Torsional levels of 2-(2-thienyl)furan

Let φ be the S–C–C–O dihedral angle of 2-(2-thienyl)furan (SMILES c1coc(-c2cccs2)c1). In cm⁻¹, on 2π-periodic functions,

H = −F d²/dφ² + V, F = 0.485, V = 437 + 10 cos φ − 497 cos 2φ + 11 cos 3φ + 82 cos 4φ + cos 5φ.

V was fitted to MP2/def2-TZVP energies along a relaxed scan (rms error 10 cm⁻¹), and F to the inverse reduced moment of inertia; the rounded numbers define H. Let E₀ < E₁ < … be the levels whose states are even in φ. Bound the ground level E₀ and the spacings above it, and find what they prove about the shape of 2-(2-thienyl)furan. All claims are about this model, not about experiment.

Bounds, including derived ones, the tabulated min U and any figure marked "at least", are rounded outwards (lower ones down, upper ones up). Percentages come from the printed numbers.

Between 0° and 180°, V peaks at 90° (1016.0). The well at 0° has V = 44.000 and V″ = 542.000, so its harmonic quantum is √(2·0.485·542.000) = 22.929 and its harmonic ground level 55.465. The well at 180° has V = 0.000 and V″ = 810.000, so its harmonic quantum is √(2·0.485·810.000) = 28.030 and its harmonic ground level 14.015.

For any S(φ), Barta's inequality with exp S gives E₀ ≥ min U, where U = V − 0.485(S″ + S′²). A cosine series S makes U a polynomial in cos φ, whose minimum is checked by Sturm's theorem.

S = −29.4 cos φ gives U ≈ 227.393 − 4.259 cos φ − 287.393 cos 2φ + 11.000 cos 3φ + 82.000 cos 4φ + 1.000 cos 5φ, with the minima 23 at 19° and 14.073 at 172°.

S = −21.581227 cos φ + 9.27825 cos 2φ + 3.223743 cos 3φ gives a U with the minima 14.39418 at 22°, 14.39415 at 155° and 14.39406 at 173°.

S = −36.567617 cos φ + 1.203933 cos 2φ + 0.630497 cos 3φ − 0.376762 cos 4φ gives a U with the minima 14.395578 at 21°, 14.395044 at 163° and 14.395040 at 175°.

cosines in S | best min U found | distance to the upper bound 14.395245, relative to the zero-point energy 14.4 | time
1 | 14.07 | 2.3% | 100 ms
2 | 14.08 | 2.2% | 100 ms
3 | 14.3940 | 0.0086% | 200 ms
4 | 14.39503 | 0.0015% | 300 ms

Excited levels need another argument. Keep cos mφ for m ≤ M. Within the omitted waves H ≥ 0.485m², and only the first 5 of them couple back, so a finite matrix bounds every level from below. That floor passes E₁ only from m ≈ √(56.14/0.485) = 10.8. The upper ends are Ritz values, and the results after this table use M = 32. Rows that would repeat the one above are left out.

M | E₀ | E₁ | time
8 | [−94, 18] | [−77, 59] | 8 ms
16 | [3, 15] | [14, 57] | 10 ms
24 | [14.395244, 14.395245] | [56.135986, 56.135987] | 20 ms

In this table Barta's bound with 4 cosines is passed at M = 24. The lowest harmonic level, 14.015, is too low by at least 0.38.

With E₁ in [56.135986, 56.135987], the spacing E₁ − E₀ is 41.740 to 41.741. The same truncation works in the other sector, where the bounds are subtracted before rounding. Among sin mφ, the lowest level is 29.452 to 29.453 above E₀. E₀ is about 1001.6 below the lowest peak, at 90°.

Which levels belong to the well at 0°? A Ritz vector's residual, over the certified distance to the neighbouring levels, bounds the error in any probability (Davis–Kahan), here by 4×10⁻⁷. The weights from 0° to 90°, with its symmetric images, are:

level | energy | weight
E₀ | [14.395244, 14.395245] | ≤ 0.001
E₁ | [56.135986, 56.135987] | ≥ 0.999

So E₁ is the first of these levels to lie mostly in that range, and it is below the well's rim, 1016.0. That conformer of 2-(2-thienyl)furan is 41.740 to 41.741 cm⁻¹ above the ground level. Against the well at 180°, the minima alone would say 44.00, and the harmonic levels 41.45.

Gaps and ratios use the printed bounds unless stated. Intermediate decimals and uncertified values are each rounded from full precision.